One electron on the bare nuclei of C₄H₅N₃O (SMILES NC(=O)c1ncc[nH]1)

The 13 nuclei of C₄H₅N₃O are fixed by this idealized Z-matrix, in bohr and degrees:
N1
C2 N1 2.6
O3 C2 2.3 N1 121
C4 C2 2.75 N1 114 O3 180
N5 C4 2.5 C2 125 N1 0
C6 N5 2.6 C4 105 C2 180
C7 C6 2.6 N5 111 C4 0
N8 C7 2.6 C6 105 N5 0
H9 N1 1.9 C2 120 O3 0
H10 N1 1.9 C2 119 O3 180
H11 C6 2.05 N5 121 C4 180
H12 C7 2.05 C6 133 N5 180
H13 N8 1.9 C4 124 C2 0
One nonrelativistic electron in ℝ³ has H = −½Δ − Σ Zᵢ/rᵢ in atomic units. We enclose the deepest levels of this ion, C₄H₅N₃O⁵⁷⁺.

Bounds are rounded outwards (lower ones down, upper ones up). Percentages come from the printed numbers.

Near a nucleus Z, the other 12 attract by Φ + U₁ + U₂ + …, where the multipole Uₗ has the angular mean square (Mₗrˡ)²/(2l+1), so M₁ is the field. Its 1s level should be near e = −Z²/2 − Φ. Distances are shown rounded, but all sums use them unrounded.
N1: Φ = 6/2.6 + 8/4.27 + 6/4.49 + 7/5.25 + 6/7.78 + 6/8.62 + 7/6.92 + 2×1/1.9 + 1/9.28 + 1/10.6 + 1/7.73 ≈ 10.715, so e ≈ −35.215. The fields, 0.89 from C2, 0.44 from O3, 0.30 from C4, 0.28 from H9 and 8 more, combine to M₁ = 1.69; M₂ = 0.504 and M₃ = 0.225.
C2: Φ = 7/2.6 + 8/2.3 + 6/2.75 + 7/4.66 + 6/6.73 + 6/6.83 + 7/4.70 + 1/3.91 + 1/3.89 + 1/8.58 + 1/8.67 + 1/5.21 ≈ 14.052, so e ≈ −32.052. The fields, 1.5 from O3, 1.0 from N1, 0.79 from C4, 0.32 from N5 and 8 more, combine to M₁ = 0.401; M₂ = 0.828 and M₃ = 0.443.
O3: Φ = 7/4.27 + 6/2.3 + 6/4.48 + 7/6.76 + 6/8.51 + 6/8.004 + 7/5.50 + 1/4.75 + 1/5.95 + 1/10.5 + 1/9.56 + 1/5.18 ≈ 10.122, so e ≈ −42.122. The fields, 1.1 from C2, 0.38 from N1, 0.30 from C4, 0.23 from N8 and 8 more, combine to M₁ = 2.21; M₂ = 0.618 and M₃ = 0.224.
C4: Φ = 7/4.49 + 6/2.75 + 8/4.48 + 7/2.5 + 6/4.05 + 6/4.18 + 7/2.58 + 1/6.25 + 1/4.72 + 1/5.99 + 1/6.13 + 1/3.97 ≈ 14.906, so e ≈ −32.906. The fields, 1.1 from N5, 1.0 from N8, 0.79 from C2, 0.40 from O3 and 8 more, combine to M₁ = 0.456; M₂ = 0.779 and M₃ = 0.331.
N5: Φ = 7/5.25 + 6/4.66 + 8/6.76 + 6/2.5 + 6/2.6 + 6/4.29 + 7/4.21 + 1/7.15 + 1/4.49 + 1/4.06 + 1/6.30 + 1/6.01 ≈ 12.510, so e ≈ −37.010. The fields, 0.96 from C4, 0.89 from C6, 0.40 from N8, 0.33 from C7 and 8 more, combine to M₁ = 1.99; M₂ = 0.555 and M₃ = 0.231.
C6: Φ = 7/7.78 + 6/6.73 + 8/8.51 + 6/4.05 + 7/2.6 + 6/2.6 + 7/4.13 + 1/9.68 + 1/7.09 + 1/2.05 + 1/4.27 + 1/5.99 ≈ 12.045, so e ≈ −30.045. The fields, 1.0 from N5, 0.89 from C7, 0.41 from N8, 0.37 from C4 and 8 more, combine to M₁ = 1.97; M₂ = 0.561 and M₃ = 0.262.
C7: Φ = 7/8.62 + 6/6.83 + 8/8.004 + 6/4.18 + 7/4.29 + 6/2.6 + 7/2.6 + 1/10.4 + 1/8.48 + 1/4.19 + 1/2.05 + 1/4.07 ≈ 11.946, so e ≈ −29.946. The fields, 1.0 from N8, 0.89 from C6, 0.38 from N5, 0.34 from C4 and 8 more, combine to M₁ = 2.01; M₂ = 0.557 and M₃ = 0.256.
N8: Φ = 7/6.92 + 6/4.70 + 8/5.50 + 6/2.58 + 7/4.21 + 6/4.13 + 6/2.6 + 1/8.55 + 1/7.30 + 1/6.13 + 1/4.08 + 1/1.9 ≈ 12.680, so e ≈ −37.180. The fields, 0.90 from C4, 0.89 from C7, 0.40 from N5, 0.35 from C6 and 8 more, combine to M₁ = 1.69; M₂ = 0.583 and M₃ = 0.253.

Cutting space into disjoint balls and their exterior, with Neumann conditions, lowers every level. For a nucleus alone in a ball of radius d, the slopes of hydrogen's regular s and p solutions at Zd give floors, in units of Z²: O (d = 0.7) has its first two levels above −0.503×64 and −0.181×64; N (d = 0.8) has its first two levels above −0.503×49 and −0.181×49; C (d = 0.8) has its first two levels above −0.509×36 and −0.193×36; H (d = 0.5) has no level under −3.056. In C4's ball the others attract by at most Σ Z/(distance − 0.8) ≈ 7/3.69 + 6/1.95 + 8/3.68 + 7/1.7 + 6/3.25 + 6/3.38 + 7/1.78 + 1/5.45 + 1/3.92 + 1/5.19 + 1/5.33 + 1/3.17, which rounds up to 20.0. The exterior's potential is harmonic, so it is lowest on some ball's surface. For each ball, here are that attraction, the floors under its first two levels, and the floor under the potential on its surface.
ball | others | first | second | surface
N1 | 13.8 | −38.5 | −22.7 | −22.6
C2 | 19.1 | −37.5 | −26.1 | −26.6
O3 | 12.4 | −44.6 | −24.0 | −23.9
C4 | 20.0 | −38.4 | −27.0 | −27.5
N5 | 16.3 | −41.0 | −25.2 | −25.1
C6 | 15.8 | −34.2 | −22.8 | −23.3
C7 | 15.7 | −34.1 | −22.7 | −23.2
N8 | 16.7 | −41.4 | −25.6 | −25.5
H13 (the worst H) | 15.4 | −18.5 | – | −17.4
So at most 8 levels lie under ρ = −27.5, set by C4's surface, and the ground energy is at least −44.6, against −1682 for the united atom.

With that count, Temple's lower bound lies about σ²/(−27.5 − e) under the energy of a trial function with variance σ². A plain 1s has σ² ≈ M₁²/Z² + 9M₂²/2Z⁴ + 45M₃²/Z⁶. The factor 1 + Σ Uₗ(1/(lZ²) + r/((l+1)Z)), over l ≤ L, cancels those multipoles and gains about 9M₁²/4Z⁴ + 15M₂²/2Z⁶ + 525M₃²/8Z⁸.
N1: σ² ≈ 1.69²/49 + 0.504²/534 + 0.225²/2614 ≈ 0.059, and with every remainder bounded it is at most 0.060, costing 0.060/7.72 = 0.0078. Polarizing gains 0.0027 + 1.6×10⁻⁵ + 5.8×10⁻⁷, and leaves σ² ≤ 0.00076, 9.2×10⁻⁵, 6.6×10⁻⁵ for L = 1, 2, 3.
C2: σ² ≈ 0.401²/36 + 0.828²/288 + 0.443²/1037 ≈ 0.0070, and with every remainder bounded it is at most 0.0073, costing 0.0073/4.55 = 0.0016. Polarizing gains 0.00028 + 0.00011 + 7.7×10⁻⁶, and leaves σ² ≤ 0.0028, 0.00026, 2.9×10⁻⁵ for L = 1, 2, 3.
O3: σ² ≈ 2.21²/64 + 0.618²/910 + 0.224²/5825 ≈ 0.077, and with every remainder bounded it is at most 0.077, costing 0.077/14.6 = 0.0053. Polarizing gains 0.0027 + 1.1×10⁻⁵ + 2.0×10⁻⁷, and leaves σ² ≤ 0.00068, 7.1×10⁻⁵, 5.8×10⁻⁵ for L = 1, 2, 3.
C4: σ² ≈ 0.456²/36 + 0.779²/288 + 0.331²/1037 ≈ 0.0080, and with every remainder bounded it is at most 0.0082, costing 0.0082/5.41 = 0.0015. Polarizing gains 0.00036 + 9.8×10⁻⁵ + 4.3×10⁻⁶, and leaves σ² ≤ 0.0024, 0.00014, 1.8×10⁻⁵ for L = 1, 2, 3.
N5: σ² ≈ 1.99²/49 + 0.555²/534 + 0.231²/2614 ≈ 0.081, and with every remainder bounded it is at most 0.082, costing 0.082/9.51 = 0.0086. Polarizing gains 0.0037 + 2.0×10⁻⁵ + 6.1×10⁻⁷, and leaves σ² ≤ 0.00083, 0.00014, 0.00011 for L = 1, 2, 3.
C6: σ² ≈ 1.97²/36 + 0.561²/288 + 0.262²/1037 ≈ 0.11, and with every remainder bounded it is at most 0.11, costing 0.11/2.55 = 0.043. Polarizing gains 0.0067 + 5.1×10⁻⁵ + 2.7×10⁻⁶, and leaves σ² ≤ 0.0021, 0.00048, 0.00039 for L = 1, 2, 3.
C7: σ² ≈ 2.01²/36 + 0.557²/288 + 0.256²/1037 ≈ 0.11, and with every remainder bounded it is at most 0.12, costing 0.12/2.45 = 0.049. Polarizing gains 0.0070 + 5.0×10⁻⁵ + 2.6×10⁻⁶, and leaves σ² ≤ 0.0021, 0.00050, 0.00042 for L = 1, 2, 3.
N8: σ² ≈ 1.69²/49 + 0.583²/534 + 0.253²/2614 ≈ 0.059, and with every remainder bounded it is at most 0.059, costing 0.059/9.68 = 0.0061. Polarizing gains 0.0027 + 2.2×10⁻⁵ + 7.3×10⁻⁷, and leaves σ² ≤ 0.00086, 9.1×10⁻⁵, 6.1×10⁻⁵ for L = 1, 2, 3.

Lehmann's method treats the 8 functions together: if (H−λ)(H−ρ) is negative on the span of m of them, m levels lie between λ and ρ. Terms between sites are bounded by Cauchy–Schwarz. This and Ritz's upper bounds take 1.3 s of interval arithmetic. The table has each level's enclosure without polarization, its widths before rounding as L grows, and the best enclosure.
level | near | L=0 | widths at L=1, 2, 3 | best | width/Φ
1 | O3 | [−42.1272, −42.1218] | 5×10⁻⁵, 4×10⁻⁶, 3×10⁻⁶ | [−42.124580, −42.124576] | 4×10⁻⁵%
2 | N8 | [−37.1859, −37.1797] | 9×10⁻⁵, 9×10⁻⁶, 6×10⁻⁶ | [−37.182465, −37.182458] | 6×10⁻⁵%
3 | N5 | [−37.0187, −37.0101] | 9×10⁻⁵, 1×10⁻⁵, 1×10⁻⁵ | [−37.013835, −37.013824] | 9×10⁻⁵%
4 | N1 | [−35.2226, −35.2148] | 0.0001, 1×10⁻⁵, 8×10⁻⁶ | [−35.217575, −35.217566] | 8×10⁻⁵%
5 | C4 | [−32.9077, −32.9060] | 0.0004, 3×10⁻⁵, 4×10⁻⁶ | [−32.906567, −32.906562] | 3×10⁻⁵%
6 | C2 | [−32.0538, −32.0521] | 0.0006, 6×10⁻⁵, 8×10⁻⁶ | [−32.052568, −32.052558] | 7×10⁻⁵%
7 | C6 | [−30.088, −30.044] | 0.0008, 0.0002, 0.0002 | [−30.0517, −30.0514] | 0.002%
8 | C7 | [−29.993, −29.946] | 0.0009, 0.0002, 0.0002 | [−29.9535, −29.9532] | 0.003%

The N levels spread over at least 1.96, from N8 up to N1. The C levels spread over at least 2.95, from C4 up to C7. To more digits C7's e is in [−29.9462284, −29.9462283], so level 8 lies between 0.00697 and 0.00728 below it. The balls' −44.6 was 5.9% too low.